Casimir inequalities for the spin-1 Heisenberg ladder with decorated rungs

Each cell n ∈ ℤ has spins aₙ, bₙ and cₙ of length 1 (ħ = 1), and

H = Σₙ [2 (aₙ·aₙ₊₁ + cₙ·cₙ₊₁) + aₙ·bₙ + bₙ·cₙ].

Bound the ground-state energy per cell, e, in exact rationals by adding angular momenta.

Bounds are rounded outwards (lower ones down, upper ones up). The gap and percentages come from the printed bounds, and the one after “at most” is rounded up.

Averaged over n, let x = ⟨aₙ·aₙ₊₁ + cₙ·cₙ₊₁⟩/2 and y = ⟨aₙ·bₙ + bₙ·cₙ⟩/2, so that e = 4x + 2y. A block here is two groups of spins, with one coupling inside each and one between them. The pairs in a group of total length A add up to [A(A + 1) − Σs(s + 1)]/2, and groups of lengths A ≥ B have a scalar product in [−B(A + 1), AB]. A block's lowest level, averaged over its images under the lattice's symmetries, is a linear inequality on the means, and a linear program combines these.

Single bonds give x ≥ −2 and y ≥ −2, so e ≥ −8 − 4 = −12.

Blocks of three spins:
- a₂·(a₁ + a₃) ≥ −1×(2 + 1), so x ≥ −3/2 (the last optimum had −2).
- a₁·(b₁ + a₂) ≥ −1×(2 + 1), so x + y ≥ −3 (was −4).
Then e = 2x + 2(x + y) ≥ −3 − 6 = −9. An optimal point is x = −3/2, y = −3/2.

Blocks of four spins:
- a₂·(a₁ + b₂ + a₃) ≥ −1×(3 + 1), so 2x + y ≥ −4 (was −9/2).
Then e = 2(2x + y) ≥ −8. An optimal point is x = −3/2, y = −1. Such blocks of five or six gain nothing in x and y alone.

All two-group blocks of up to six among seven consecutive spins (ordered a₁, b₁, c₁, a₂, …), with 10 unknowns, stay at −8.

From above, take products of blocks in which two groups at full length are coupled to their least total spin. The projection theorem gives the moments, and a bond between blocks has their product. Periods of 1, 2 and 3 cells were searched.
- Single spins, repeated every two cells: point a₁, c₁, b₂ up and b₁, a₂, c₂ down. Then x = −1 and y = −1, so e ≤ −6.
- Pairs: nothing lower was found.
- Up to five spins: nothing lower was found.

Numerically, weighted clusters of 8 spins certify e ≥ −7.983 (0.2 s for the best cluster tried), and a matrix-product state of bond dimension 32 certifies e ≤ −7.479 (2 s). The gap between the rational bounds −8 and −6 is 2.00, about 27% of |e| ≈ 7.479. By the numerical bounds, the rational lower bound's own error is at most 27% of that gap.

The matrix-product state has x = −1.270 and y = −1.201 (uncertified).

With coupling J on the y bonds, e = 4x + 2Jy. Other blocks then matter too:
- b₁·(a₁ + c₁) ≥ −1×(2 + 1), so y ≥ −3/2.

J | optimal x, y | e ≥
0 to 1 | −3/2, −1 | −6 − 2J
1 to 8 | −5/4, −3/2 | −5 − 3J